Onsager's bound for Po¹⁴⁺

In atomic units and in the continuum, 70 electrons around a fixed charge 84 have H = Σ (pᵢ²/2 − 84/rᵢ) + Σ 1/rᵢⱼ, with 2415 pairs. Bound the lowest energy E.

Final and intermediate bounds are rounded outwards (lower ones down, upper ones up), with their coefficients rounded in the safe direction. Gaps and percentages come from the printed numbers.

1. Bare shells. The repulsion is positive and can be dropped. The levels −3528/n², with 2n² places each, fill as 2, 8, 18, 32, 10, so E ≥ −3528·(2 + 8/4 + 18/9 + 32/16 + 10/25) ≥ −29640.

2. Screened shells. Let v = δ/(e^(δr) − 1). Lowering the centrifugal 1/r² to v² + δv makes −84v solvable (Eckart), with levels −(84/n − nδ/2)²/2 for all ℓ < n. Once n²δ ≥ 168 a level counts as 0, which is higher. Their filled sum is at least
S = −(84 − δ/2)² − 4(42 − δ)² − 9(28 − 3δ/2)² − 16(21 − 2δ)² = −28224 + 2520δ − 177δ²/2, if δ ≥ 6.72, which unbinds n = 5 and leaves 10 of the 70 at zero energy.
A cloud with potential Q(1/r − v) turns p²/2 − 84/r into Q/84 of the screened operator plus 1 − Q/84 of the bare one, and each is filled separately.

3. Onsager's inequality. The kernel (1 − e^(−μr))/r < 1/r is positive definite, and completing its square about a potential u(r)/r with u(0) = 0 gives Σ 1/rᵢⱼ ≥ Σ u(rᵢ)/rᵢ − ½∫(u′² + u″²/μ²)dr − 35μ. For u = Q(1 − rv) the integral term is Q²(δ + δ³/(5μ²))(15 − π²)/36, and (15 − π²)/36 < 1/7. The best μ/δ is near (2Q²/1225)^(1/3). Here and below, the rows show the best Q from a scan of integers, and a few others.
Q = 35, μ = 1.3δ: E ≥ (5/12)S − (7/12)·29640 − (1225/7 + 1225/(35·1.3²) + 70·1.3/2)δ ≥ −29050 + 808.7δ − 36.88δ², at least −24620 for δ = 11.
Q = 52, μ = 1.6δ: E ≥ (13/21)S − (8/21)·29640 − (2704/7 + 2704/(35·1.6²) + 70·1.6/2)δ ≥ −28770 + 1087δ − 54.79δ², at least −23380 for δ = 9.9.
Q = 70, μ = 2δ: E ≥ (5/6)S − (1/6)·29640 − (4900/7 + 4900/(35·2²) + 70·2/2)δ ≥ −28460 + 1295δ − 73.75δ², at least −22780 for δ = 8.8.
Q = 79, μ = 2.2δ: E ≥ (79/84)S − (5/84)·29640 − (6241/7 + 6241/(35·2.2²) + 70·2.2/2)δ ≥ −28310 + 1364δ − 83.24δ², at least −22730 for δ = 8.2.

4. A trial state. For this bound, take the filling 1s² 2p⁶ 2s² 3d¹⁰ 3s² 3p⁶ 4f¹⁴ 4s² 4p⁶ 4d¹⁰ 5g¹⁰, which needn't be the atom's own. Average over determinants and drop exchange. By Newton's theorem each pair repels by at most ⟨1/r⟩ of its later member, so each subshell sees a point charge Z* and can be hydrogenic. Within a nodeless one there is a further factor 1 − C(4n, 2n)/16ⁿ, at most 5/8 for 1s, 0.73 for 2p, 0.78 for 3d, 0.81 for 4f and 0.83 for 5g. Some combination of hydrogenic 3d and 4d is orthogonal to the 3d already chosen, and serves as 4d with energy at most −Z*²/32; likewise for 2s, 3s, 3p, 4s and 4p.
1s²: Z* = 84 − 5/16 = 83.6875, energy −2·83.6875²/2 ≤ −7003
2p⁶: Z* = 84 − 2 − 2.5·0.73 = 80.175, energy −6·80.175²/8 ≤ −4821
2s²: Z* = 84 − 8 − 0.5 = 75.5, energy −2·75.5²/8 ≤ −1425
3d¹⁰: Z* = 84 − 10 − 4.5·0.78 = 70.49, energy −10·70.49²/18 ≤ −2760
3s²: Z* = 84 − 20 − 0.5 = 63.5, energy −2·63.5²/18 ≤ −448
3p⁶: Z* = 84 − 22 − 2.5 = 59.5, energy −6·59.5²/18 ≤ −1180
4f¹⁴: Z* = 84 − 28 − 6.5·0.81 = 50.735, energy −14·50.735²/32 ≤ −1126
4s²: Z* = 84 − 42 − 0.5 = 41.5, energy −2·41.5²/32 ≤ −107
4p⁶: Z* = 84 − 44 − 2.5 = 37.5, energy −6·37.5²/32 ≤ −263
4d¹⁰: Z* = 84 − 50 − 4.5 = 29.5, energy −10·29.5²/32 ≤ −271
5g¹⁰: Z* = 84 − 60 − 4.5·0.83 = 20.265, energy −10·20.265²/50 ≤ −82
The sum is −19486, and rounding up, E ≤ −19480.

Result: −22730 ≤ E ≤ −19480. Relative to the trial state's total binding, 19480, the gaps are 52.2% (no repulsion) and 16.7% (Onsager). Screening with Q = 79 closes 68.0% of the first gap.

Uncertified slack: at Q = 79 and δ = 8.2 the true one-particle levels are 1s² −3212, 2s² −590, 2p⁶ −585, 3s² −139, 3p⁶ −134, 3d¹⁰ −124, 4s² −22, 4p⁶ −18, 4d¹⁰ −11, 5s² −3.1, 5p⁶ −2.3, 5d¹⁰ −1.4, 6s² −1.3, 6p⁴ −1.1. They sum to about −13739, against (79/84)S − (5/84)·29640 ≈ −14471, so step 2 loses 732. A numerical mean field with exchange gives −20616, which is 1136 below the trial bound. That leaves 1382 of the gap 3250 to Onsager's step and that estimate's own error.

Second case. Onsager's bound for Fr¹⁷⁺. 70 electrons around a fixed charge 87 have H = Σ (pᵢ²/2 − 87/rᵢ) + Σ 1/rᵢⱼ, with 2415 pairs.

1. Bare shells. The levels −7569/(2n²), with 2n² places each, fill as 2, 8, 18, 32, 10, so E ≥ −(7569/2)·(2 + 8/4 + 18/9 + 32/16 + 10/25) ≥ −31790.

2. Screened shells. Their filled sum is at least
S = −(87 − δ/2)² − 4(87/2 − δ)² − 9(29 − 3δ/2)² − 16(87/4 − 2δ)² = −30276 + 2610δ − 177δ²/2, if δ ≥ 6.96, which unbinds n = 5 and leaves 10 of the 70 at zero energy.

3. Onsager's inequality. The kernel (1 − e^(−μr))/r < 1/r is positive definite, and completing its square about a potential u(r)/r with u(0) = 0 gives Σ 1/rᵢⱼ ≥ Σ u(rᵢ)/rᵢ − ½∫(u′² + u″²/μ²)dr − 35μ. The best μ/δ is near (2Q²/1225)^(1/3).
Q = 35, μ = 1.3δ: E ≥ (35/87)S − (52/87)·31790 − (1225/7 + 1225/(35·1.3²) + 70·1.3/2)δ ≥ −31190 + 808.7δ − 35.61δ², at least −26610 for δ = 11.
Q = 52, μ = 1.6δ: E ≥ (52/87)S − (35/87)·31790 − (2704/7 + 2704/(35·1.6²) + 70·1.6/2)δ ≥ −30890 + 1087δ − 52.90δ², at least −25310 for δ = 10.
Q = 70, μ = 2δ: E ≥ (70/87)S − (17/87)·31790 − (4900/7 + 4900/(35·2²) + 70·2/2)δ ≥ −30580 + 1295δ − 71.21δ², at least −24700 for δ = 9.1.
Q = 79, μ = 2.2δ: E ≥ (79/87)S − (8/87)·31790 − (6241/7 + 6241/(35·2.2²) + 70·2.2/2)δ ≥ −30420 + 1364δ − 80.37δ², at least −24640 for δ = 8.5.

4. A trial state.
1s²: Z* = 87 − 5/16 = 86.6875, energy −2·86.6875²/2 ≤ −7514
2p⁶: Z* = 87 − 2 − 2.5·0.73 = 83.175, energy −6·83.175²/8 ≤ −5188
2s²: Z* = 87 − 8 − 0.5 = 78.5, energy −2·78.5²/8 ≤ −1540
3d¹⁰: Z* = 87 − 10 − 4.5·0.78 = 73.49, energy −10·73.49²/18 ≤ −3000
3s²: Z* = 87 − 20 − 0.5 = 66.5, energy −2·66.5²/18 ≤ −491
3p⁶: Z* = 87 − 22 − 2.5 = 62.5, energy −6·62.5²/18 ≤ −1302
4f¹⁴: Z* = 87 − 28 − 6.5·0.81 = 53.735, energy −14·53.735²/32 ≤ −1263
4s²: Z* = 87 − 42 − 0.5 = 44.5, energy −2·44.5²/32 ≤ −123
4p⁶: Z* = 87 − 44 − 2.5 = 40.5, energy −6·40.5²/32 ≤ −307
4d¹⁰: Z* = 87 − 50 − 4.5 = 32.5, energy −10·32.5²/32 ≤ −330
5g¹⁰: Z* = 87 − 60 − 4.5·0.83 = 23.265, energy −10·23.265²/50 ≤ −108
The sum is −21166, and rounding up, E ≤ −21160.

Result: −24640 ≤ E ≤ −21160. Relative to the trial state's total binding, 21160, the gaps are 50.2% (no repulsion) and 16.4% (Onsager). Screening with Q = 79 closes 67.3% of the first gap.

Uncertified slack: at Q = 79 and δ = 8.5 the true one-particle levels are 1s² −3457, 2s² −643, 2p⁶ −638, 3s² −158, 3p⁶ −153, 3d¹⁰ −143, 4s² −30, 4p⁶ −26, 4d¹⁰ −19, 4f¹⁴ −6.2, 5s² −6.2, 5p⁶ −5.1, 5d² −3.4. They sum to about −15235, against (79/87)S − (8/87)·31790 ≈ −16076, so step 2 loses 841. A numerical mean field with exchange gives −22381, which is 1221 below the trial bound. That leaves 1418 of the gap 3480 to Onsager's step and that estimate's own error.

Rescaling step 1 shows that a state with kinetic energy T has a nuclear attraction of at most 2√(31790T). In the state of energy E, T = −E ≥ 21160 by the virial theorem, and the repulsion is the attraction less 2T. That falls with T here, so ⟨Σ 1/rᵢⱼ⟩ ≤ 2√(31790·21160) − 2·21160 ≤ 9560.